A lower bound worked in full for HSiSi⁻, (4e, 4o)

The model geometry is linear, with these bond lengths in Å: Si1–Si2 2.08; Si2–H 1.52. H is the Coulomb Hamiltonian of 4 electrons in the 4 natural orbitals of a ¹A₁ CASSCF/cc-pVDZ solution, with 13 inner orbitals (9 a₁, 2 b₁, 2 b₂) kept full.

Orbitals (C2v labels; main atomic weights):
1 (b₁), 2 (b₂): π(Si1–Si2); Si2 3p 55%, Si1 3p 44%
3 (b₁), 4 (b₂): π*(Si1–Si2); Si1 3p 54%, Si2 3p 45%

With E_pq = Σ_σ a†_pσ a_qσ, and leaving out the constant energy of the nuclei and inner orbitals, H = Σ h_pq E_pq + ½ Σ (pq|rs)(E_pq E_rs − δ_qr E_ps). The integrals below, rounded to whole millihartrees (mEh), define this finite model, whose lower bounds say nothing about the continuum. Those not related to them by permutation symmetry are zero.
h₁₁ = −875, h₂₂ = −875, h₃₃ = −704, h₄₄ = −704, h₁₃ = −13, h₂₄ = −13
(11|11) = 295, (22|22) = 295, (33|33) = 290, (44|44) = 290, (11|22) = 269, (11|33) = 284, (11|44) = 261, (22|33) = 261, (22|44) = 284, (33|44) = 265
(12|12) = 13, (13|13) = 76, (14|14) = 9, (23|23) = 9, (24|24) = 76, (34|34) = 13
(11|13) = 5, (11|24) = 4, (12|14) = 1, (12|23) = 1, (12|34) = 11, (13|22) = 4, (13|24) = 58, (13|33) = −3, (13|44) = −2, (14|23) = 9, (22|24) = 5, (24|33) = −2, (24|44) = −3

Enclose its lowest singlet energy E by a trial state and a certificate short enough to check.

Energy bounds are rounded outwards (lower ones down, upper ones up), and floors on eigenvalues and the certificate's constant are rounded down. Gaps come from the printed energies.

The determinant Φ with occupations |2200⟩ has E₀ = 2h₁₁ + 2h₂₂ + (11|11) + (22|22) + 4(11|22) − 2(12|12) = −1860. These orthogonal functions have its spin:
E₃₁E₄₂Φ, with squared norm 4 and coupling to Φ 4(13|24) − 2(14|23) = 214
E₃₁²Φ/2, with coupling to Φ (13|13) = 76, lies −2h₁₁ + 2h₃₃ − (11|11) + (33|33) − 4(11|22) + 4(22|33) + 2(12|12) − 2(23|23) = 313 above it
E₄₂²Φ/2, with coupling to Φ (24|24) = 76
E₃₁²E₄₂²Φ/4, with coupling to Φ 0
On Φ and these, H − E₀ has the lower triangle [0; 214, 1824; 76, 210, 313; 76, 210, 0, 313; 0, 214, 76, 76, 658]. The coefficients 1, −0.08, −0.18, −0.18, 0.06 give E ≤ −1860 − 47.8768/1.094 ≤ −1903.76. Full CI, which is numerically exact, gives E ≤ −1906.157, so the correlation energy E₀ − E is 46.157 mEh.

On 4 electrons, H is a sum over pairs of K = (h + h′)/3 + v, where h and h′ act on the pair's two electrons and v is their repulsion. A singlet has on average 3 singlet and 3 triplet pairs. Each costs at least K's lowest eigenvalue for its spin (the D condition). The normalized pair 11 has 2×(−875)/3 + 295 = −288.3, and 12 has (−875 − 875)/3 + 269 ± 13. Here are K's blocks, as rounded lower triangles, each with a floor on its eigenvalues that was proved by exact elimination.
Singlet 11, 13, 22, 24, 33, 44: [−288.3; 0.9, −166.3; 13.0, 1.4, −288.3; 1.4, 20.0, 0.9, −166.3; 76.0, −10.4, 9.0, 0, −179.3; 9.0, 0, 76.0, −10.4, 13.0, −179.3] ≥ −333.4
Singlet 12, 14, 23, 34: [−301.3; 0.7, −256.3; 0.7, 69.0, −256.3; 67.0, −6.3, −6.3, −191.3] ≥ −333.2
Triplet 12, 14, 23, 34: [−327.3; −1.3, −274.3; 1.3, −47.0, −274.3; 49.0, −6.3, 6.3, −217.3] ≥ −346.1
Triplet 13, 24: [−318.3; 2.0, −318.3] ≥ −320.4
So E ≥ −3×333.4 − 3×346.1 = −2038.5, a gap of 287% of the correlation energy.

Holes give the Q condition. The full shell has the Fock elements F₁₁ = −875 + 295 + 2×269 − 13 + 2×284 − 76 + 2×261 − 9 = 950, F₂₂ = −875 + 295 + 2×269 − 13 + 2×261 − 9 + 2×284 − 76 = 950, F₃₃ = −704 + 290 + 2×284 − 76 + 2×261 − 9 + 2×265 − 13 = 1108, F₄₄ = −704 + 290 + 2×261 − 9 + 2×284 − 76 + 2×265 − 13 = 1108, F₁₃ = −8 and F₂₄ = −8, and the energy tr(h + F) = 958. Its 4 holes have −F for h and the same repulsion, and form 3 singlet and 3 triplet pairs.
Singlet 11, 13, 22, 24, 33, 44: [−338.3; 10.8, −326.0; 13.0, 1.4, −338.3; 1.4, 20.0, 10.8, −326.0; 76.0, −0.5, 9.0, 0, −448.7; 9.0, 0, 76.0, −0.5, 13.0, −448.7] ≥ −493.5
Singlet 12, 14, 23, 34: [−351.3; 7.7, −416.0; 7.7, 69.0, −416.0; 67.0, 0.7, 0.7, −460.7] ≥ −492.6
Triplet 12, 14, 23, 34: [−377.3; 5.7, −434.0; −5.7, −47.0, −434.0; 49.0, 0.7, −0.7, −486.7] ≥ −505.5
Triplet 13, 24: [−478.0; 2.0, −478.0] ≥ −480.0
So E ≥ 958 − 3×493.5 − 3×505.5 = −2039.0, a gap of 288%.

Subtracting squares first does better. Let γ_pq = ⟨E_pq⟩ and Γ_pq,rs = Σ_στ ⟨a†_pσ a†_qτ a_sτ a_rσ⟩ = Γ_qp,sr = Γ_rs,pq in a real state, so that ⟨H⟩ = Σ h_pq γ_pq + ½ Σ (pr|qs) Γ_pq,rs. ‖B‖² is ⟨B†B⟩ summed over any spin components, P†_pq = a†_p↑a†_q↓ + a†_q↑a†_p↓ (one term if p = q), and σ_pq = a†_p σ a_q with Pauli's matrices.
s₁ = ‖E₂₄ + 0.56E₁₃ + 0.29E₄₂ + 0.27E₃₁‖² = 0.0729γ₁₁ + 0.0841γ₂₂ + 0.3136γ₃₃ + γ₄₄ + 0.3865Γ₁₃,₃₁ + 1.0841Γ₂₄,₄₂ + 0.3024Γ₁₁,₃₃ + 0.8648Γ₁₂,₃₄ + 1.2766Γ₁₄,₃₂ + 0.58Γ₂₂,₄₄
s₂ = ‖E₁₃ + 0.19E₃₁ + 0.16E₄₂ − 0.14E₄₄‖² = 0.0361γ₁₁ + 0.0256γ₂₂ + γ₃₃ + 0.0196γ₄₄ − 0.0448γ₂₄ + 1.0361Γ₁₃,₃₁ + 0.0256Γ₂₄,₄₂ + 0.0196Γ₄₄,₄₄ + 0.38Γ₁₁,₃₃ + 0.32Γ₁₂,₃₄ + 0.0608Γ₁₄,₃₂ − 0.3332Γ₁₄,₃₄ − 0.0448Γ₂₄,₄₄
s₃ = ‖P†₁₁ + 0.4P†₂₂ + 0.21P†₃₃ + 0.08P†₄₄‖² = 1.2105 − γ₁₁ − 0.16γ₂₂ − 0.0441γ₃₃ − 0.0064γ₄₄ + 0.5Γ₁₁,₁₁ + 0.08Γ₂₂,₂₂ + 0.02205Γ₃₃,₃₃ + 0.0032Γ₄₄,₄₄ + 0.4Γ₁₁,₂₂ + 0.21Γ₁₁,₃₃ + 0.08Γ₁₁,₄₄ + 0.084Γ₂₂,₃₃ + 0.032Γ₂₂,₄₄ + 0.0168Γ₃₃,₄₄
s₄ = ‖P†₁₂ + 0.22P†₃₄ + 0.14P†₂₃ + 0.13P†₁₄‖² = 2.1698 − 1.0169γ₁₁ − 1.0196γ₂₂ − 0.068γ₃₃ − 0.0653γ₄₄ − 0.3372γ₁₃ − 0.3216γ₂₄ + Γ₁₂,₁₂ + Γ₁₂,₂₁ + 0.0169Γ₁₄,₁₄ + 0.0169Γ₁₄,₄₁ + 0.0196Γ₂₃,₂₃ + 0.0196Γ₂₃,₃₂ + 0.0484Γ₃₄,₃₄ + 0.0484Γ₃₄,₄₃ + 0.26Γ₁₂,₁₄ + 0.28Γ₁₂,₂₃ + 0.28Γ₁₂,₃₂ + 0.44Γ₁₂,₃₄ + 0.26Γ₁₂,₄₁ + 0.44Γ₁₂,₄₃ + 0.0364Γ₁₄,₂₃ + 0.0364Γ₁₄,₃₂ + 0.0572Γ₁₄,₃₄ + 0.0572Γ₁₄,₄₃ + 0.0616Γ₂₃,₃₄ + 0.0616Γ₂₃,₄₃
s₅ = ‖P†₂₂ + 0.2P†₄₄ + 0.11P†₂₄‖² = 1.0642 − 1.0121γ₂₂ − 0.0521γ₄₄ − 0.264γ₂₄ + 0.5Γ₂₂,₂₂ + 0.0121Γ₂₄,₂₄ + 0.0121Γ₂₄,₄₂ + 0.02Γ₄₄,₄₄ + 0.22Γ₂₂,₂₄ + 0.2Γ₂₂,₄₄ + 0.044Γ₂₄,₄₄
s₆ = ‖σ₁₃ + 0.99σ₂₄ − 0.29σ₃₁ − 0.29σ₄₂‖² = 0.2523γ₁₁ + 0.2523γ₂₂ + 3γ₃₃ + 2.9403γ₄₄ − 2.1682Γ₁₃,₁₃ − 1.0841Γ₁₃,₃₁ − 2.1284Γ₂₄,₂₄ − 1.0642Γ₂₄,₄₂ + 1.74Γ₁₁,₃₃ + 1.1542Γ₁₂,₃₄ + 2.3084Γ₁₂,₄₃ − 4.2964Γ₁₄,₂₃ − 2.1482Γ₁₄,₃₂ + 1.7226Γ₂₂,₄₄
s₇ = ‖E₂₃ + 0.99E₁₄ + 0.05E₃₂ + 0.05E₄₁‖² = 0.0025γ₁₁ + 0.0025γ₂₂ + γ₃₃ + 0.9801γ₄₄ + 0.9826Γ₁₄,₄₁ + 1.0025Γ₂₃,₃₂ + 0.099Γ₁₁,₄₄ + 0.199Γ₁₂,₄₃ + 1.985Γ₁₃,₄₂ + 0.1Γ₂₂,₃₃
s₈ = ‖E₁₂ + 0.98E₃₄ − 0.44E₂₁ − 0.43E₄₃‖² = 0.1936γ₁₁ + γ₂₂ + 0.1849γ₃₃ + 0.9604γ₄₄ + 1.1936Γ₁₂,₂₁ + 1.1453Γ₃₄,₄₃ − 0.88Γ₁₁,₂₂ − 1.7224Γ₁₃,₂₄ + 2.3384Γ₁₄,₂₃ − 0.8428Γ₃₃,₄₄
s₉ = ‖E₂₁ + 0.98E₄₃ + 0.44E₁₂ + 0.43E₃₄‖² = γ₁₁ + 0.1936γ₂₂ + 0.9604γ₃₃ + 0.1849γ₄₄ + 1.1936Γ₁₂,₂₁ + 1.1453Γ₃₄,₄₃ + 0.88Γ₁₁,₂₂ + 1.7224Γ₁₃,₂₄ + 2.3384Γ₁₄,₂₃ + 0.8428Γ₃₃,₄₄
s₁₀ = ‖E₁₄ − 0.99E₂₃ + 0.05E₃₂ − 0.05E₄₁‖² = 0.0025γ₁₁ + 0.0025γ₂₂ + 0.9801γ₃₃ + γ₄₄ + 1.0025Γ₁₄,₄₁ + 0.9826Γ₂₃,₃₂ − 0.1Γ₁₁,₄₄ + 0.199Γ₁₂,₄₃ − 1.985Γ₁₃,₄₂ − 0.099Γ₂₂,₃₃

In ⟨H⟩ − 96.6s₁ − 57.7s₂ − 45.7s₃ − 8s₄ − 29.9s₅ − 3s₆ − 18s₇ − 9s₈ − 2s₉ − s₁₀, these coefficients change:
constant: −1.2105×45.7 − 2.1698×8 − 1.0642×29.9 ≥ −104.5
γ₁₁: −875 − 0.0729×96.6 − 0.0361×57.7 + 45.7 + 1.0169×8 − 0.2523×3 − 0.0025×18 − 0.1936×9 − 2 − 0.0025×1 ≈ −834.84
γ₂₂: −875 − 0.0841×96.6 − 0.0256×57.7 + 0.16×45.7 + 1.0196×8 + 1.0121×29.9 − 0.2523×3 − 0.0025×18 − 9 − 0.1936×2 − 0.0025×1 ≈ −849.06
γ₃₃: −704 − 0.3136×96.6 − 57.7 + 0.0441×45.7 + 0.068×8 − 3×3 − 18 − 0.1849×9 − 0.9604×2 − 0.9801×1 ≈ −821
γ₄₄: −704 − 96.6 − 0.0196×57.7 + 0.0064×45.7 + 0.0653×8 + 0.0521×29.9 − 2.9403×3 − 0.9801×18 − 0.9604×9 − 0.1849×2 − 1 ≈ −835.83
γ₁₃: −26 + 0.3372×8 ≈ −23.3
γ₂₄: −26 + 0.0448×57.7 + 0.3216×8 + 0.264×29.9 ≈ −12.95
Γ₁₁,₁₁: 147.5 − 0.5×45.7 = 124.65
Γ₁₂,₁₂: 269 − 8 = 261
Γ₁₂,₂₁: 13 − 8 − 1.1936×9 − 1.1936×2 ≈ −8.13
Γ₁₃,₁₃: 284 + 2.1682×3 ≈ 290.5
Γ₁₃,₃₁: 76 − 0.3865×96.6 − 1.0361×57.7 + 1.0841×3 ≈ −17.87
Γ₁₄,₁₄: 261 − 0.0169×8 ≈ 260.86
Γ₁₄,₄₁: 9 − 0.0169×8 − 0.9826×18 − 1.0025×1 ≈ −9.82
Γ₂₂,₂₂: 147.5 − 0.08×45.7 − 0.5×29.9 ≈ 128.89
Γ₂₃,₂₃: 261 − 0.0196×8 ≈ 260.84
Γ₂₃,₃₂: 9 − 0.0196×8 − 1.0025×18 − 0.9826×1 ≈ −10.18
Γ₂₄,₂₄: 284 − 0.0121×29.9 + 2.1284×3 ≈ 290.02
Γ₂₄,₄₂: 76 − 1.0841×96.6 − 0.0256×57.7 − 0.0121×29.9 + 1.0642×3 ≈ −27.37
Γ₃₃,₃₃: 145 − 0.02205×45.7 ≈ 143.99
Γ₃₄,₃₄: 265 − 0.0484×8 ≈ 264.61
Γ₃₄,₄₃: 13 − 0.0484×8 − 1.1453×9 − 1.1453×2 ≈ 0.01
Γ₄₄,₄₄: 145 − 0.0196×57.7 − 0.0032×45.7 − 0.02×29.9 ≈ 143.12
Γ₁₁,₂₂: 13 − 0.4×45.7 + 0.88×9 − 0.88×2 = 0.88
Γ₁₁,₃₃: 76 − 0.3024×96.6 − 0.38×57.7 − 0.21×45.7 − 1.74×3 ≈ 10.05
Γ₁₁,₄₄: 9 − 0.08×45.7 − 0.099×18 + 0.1×1 ≈ 3.66
Γ₁₂,₁₄: 8 − 0.26×8 = 5.92
Γ₁₂,₂₃: 2 − 0.28×8 = −0.24
Γ₁₂,₃₂: 8 − 0.28×8 = 5.76
Γ₁₂,₃₄: 116 − 0.8648×96.6 − 0.32×57.7 − 0.44×8 − 1.1542×3 ≈ 7.01
Γ₁₂,₄₁: 2 − 0.26×8 = −0.08
Γ₁₂,₄₃: 18 − 0.44×8 − 2.3084×3 − 0.199×18 − 0.199×1 ≈ 3.77
Γ₁₃,₂₄: 22 + 1.7224×9 − 1.7224×2 ≈ 34.06
Γ₁₃,₄₂: 18 − 1.985×18 + 1.985×1 ≈ −15.75
Γ₁₄,₂₃: 22 − 0.0364×8 + 4.2964×3 − 2.3384×9 − 2.3384×2 ≈ 8.88
Γ₁₄,₃₂: 116 − 1.2766×96.6 − 0.0608×57.7 − 0.0364×8 + 2.1482×3 ≈ −4.67
Γ₁₄,₃₄: −4 + 0.3332×57.7 − 0.0572×8 ≈ 14.77
Γ₁₄,₄₃: −0.0572×8 ≈ −0.46
Γ₂₂,₂₄: 10 − 0.22×29.9 ≈ 3.42
Γ₂₂,₃₃: 9 − 0.084×45.7 − 0.1×18 + 0.099×1 ≈ 3.46
Γ₂₂,₄₄: 76 − 0.58×96.6 − 0.032×45.7 − 0.2×29.9 − 1.7226×3 ≈ 7.36
Γ₂₃,₃₄: −0.0616×8 ≈ −0.49
Γ₂₃,₄₃: −4 − 0.0616×8 ≈ −4.49
Γ₂₄,₄₄: −6 + 0.0448×57.7 − 0.044×29.9 ≈ −4.73
Γ₃₃,₄₄: 13 − 0.0168×45.7 + 0.8428×9 − 0.8428×2 ≈ 18.13
Sharing each, unrounded, among its equal moments gives new integrals, and a new K.
Singlet 11, 13, 22, 24, 33, 44: [−307.26; 1.58, −279.31; 0.88, 1.41, −308.25; 1.41, 9.16, −0.63, −298.98; 10.05, −9.74, 3.46, 0, −259.35; 3.66, 0, 7.36, −6.40, 18.13, −270.97] ≥ −309.73
Singlet 12, 14, 23, 34: [−308.43; 0.76, −305.85; −1.12, 2.10, −306.03; 5.39, 3.27, −4.65, −287.65] ≥ −309.75
Triplet 12, 14, 23, 34: [−292.17; 0.84, −286.20; 0.88, 6.77, −285.66; 1.62, 3.73, 4.16, −287.68] ≥ −292.80
Triplet 13, 24: [−243.57; 24.90, −244.24] ≥ −268.81
So E ≥ −104.5 − 3×309.75 − 3×292.80 = −1912.15, a gap of 13%, and with the short trial state −1912.15 ≤ E ≤ −1903.76.

What each square buys, with the weights optimized afresh each time:
square | E ≥ with those up to it | E ≥ with all but it
s₁ | −1948.3 | −2020.1
s₂ | −1941.3 | −1930.3
s₃ | −1932.0 | −1921.0
s₄ | −1926.7 | −1914.0
s₅ | −1917.0 | −1921.3
s₆ | −1914.8 | −1913.7
s₇ | −1914.2 | −1914.4
s₈ | −1911.7 | −1914.1
s₉ | −1910.9 | −1911.7
s₁₀ | −1910.8 | −1910.9

A semidefinite program over all squares of aa, a†a† and a†a (DQG) certifies −1908.156 (a gap of 4.3%, in 0.02 s). Adding T1 and T2′, the sums of two squares of cubic operators whose three-electron terms cancel, gives −1906.743 (a gap of 1.3%, in 0.04 s).